A one-dimensional cluster ABC with contact forces

The real line holds one particle A of mass 2, one particle B of mass 1 and a fixed centre C. H = Σpᵢ²/2mᵢ + Σgᵢⱼδ(xᵢ − xⱼ) over three pairs (ħ = 1), where g(AB) = −3, g(AC) = −2 and g(BC) = −2. Is ABC stable, and where is the bottom E of its spectrum?

Decimal bounds, including those on the margin of stability, are rounded outwards (lower ones down, upper ones up). Percentages come from the printed bounds.

A pair of reduced mass μ has the cusp exp(−κ|x|), with κ = −μg: κ(AB) = 3 × 2/3 = 2, κ(AC) = 2 × 2 = 4 and κ(BC) = 2 × 1 = 2. So AB is bound at −½ × 2 × 3 = −3, AC is bound at −½ × 4 × 2 = −4 and BC is bound at −½ × 2 × 2 = −2.

Share each particle's kinetic energy equally among its attractive pairs (two for A, two for B), which then have reduced masses μ(AB) = 4/3, μ(AC) = 4 and μ(BC) = 2. That gives E ≥ −Σμg²/2 = −18.

Barta: E is at least the least Hψ/ψ of any positive ψ. The product ψ of the three cusps cancels every δ, and decays in each gap at the rate a = Σκ of the pairs spanning it. With vᵢ = −∂ᵢ ln ψ/mᵢ, the three orderings up to reflection have
ordering | a | v | Hψ/ψ = −Σ½mv² | probability
ABC | 6, 6 | −3, 0, 0 | −9 | 1/4
ACB | 6, 4 | −3, 0, 4 | −9 − 8 = −17 | 3/8
BAC | 4, 6 | −4, −1, 0 | −8 − 1 = −9 | 3/8
The least value, in ACB, proves E ≥ −17. The probabilities go as 1/Πa, and averaging gives E ≤ −12.

The v need not be a gradient. Squaring ∂ᵢ + mᵢvᵢ proves E ≥ −max Σ½mv² whenever the separation speeds of two neighbours, before and after their exchange, add up to at least −2g: 6 for AB, 4 for AC and 4 for BC. The centre C keeps v = 0. The optimum rounds to this, with v reversed and negated in mirror images.
ordering | v | Σ½mv²
ABC | −3.49, −0.59, 0 | 12.35415
ACB | −2.56, 0, 3.41 | 12.36765
BAC | −4.54, −1.44, 0 | 12.3794
In ACB, for instance, AC has 2.56 + 1.44 = 4 with CAB and CB has 3.41 + 0.59 = 4 with ABC. Hence E ≥ −12.3794.

For an upper bound, let the rate in a gap depend freely on the two groups that it separates: a = 5.9 for A–BC, 3.9 for B–AC and 6.6 for C–AB.
ordering | probability | v | Σ½mv² | contacts Σga
ABC | 0.2378 | −2.95, −0.7, 0 | 8.948 | −17.7 − 13.2 = −30.9
ACB | 0.4024 | −2.95, 0, 3.9 | 16.31 | −11.8 − 7.8 = −19.6
BAC | 0.3598 | −3.9, −1.35, 0 | 9.428 | −11.7 − 13.2 = −24.9
The unrounded entries give E ≤ −12.1117, and sums of 3, 8 and 24 such functions give −12.1494, −12.2150 and −12.2317 (0.71 s).

Against E ≤ −12.2317, relative gaps are 47% for shared kinetic energy, 39% for Barta and 1.1% for the unrounded v, whose bound is −12.3686 (8 ms). Uncertified, the optimum's multipliers (and the trial state) give probability 0.467 (0.432) to ACB, 0.323 (0.341) to BAC and 0.210 (0.227) to ABC, while ⟨δ⟩ is 2.93 (2.87) for AB, 4.79 (4.78) for AC and 3.18 (3.15) for BC.

Thresholds are −4 for B + AC, −3 for C + AB and −2 for A + BC. So ABC is stable, by at least 8.2317 and at most 8.3686, against B + AC.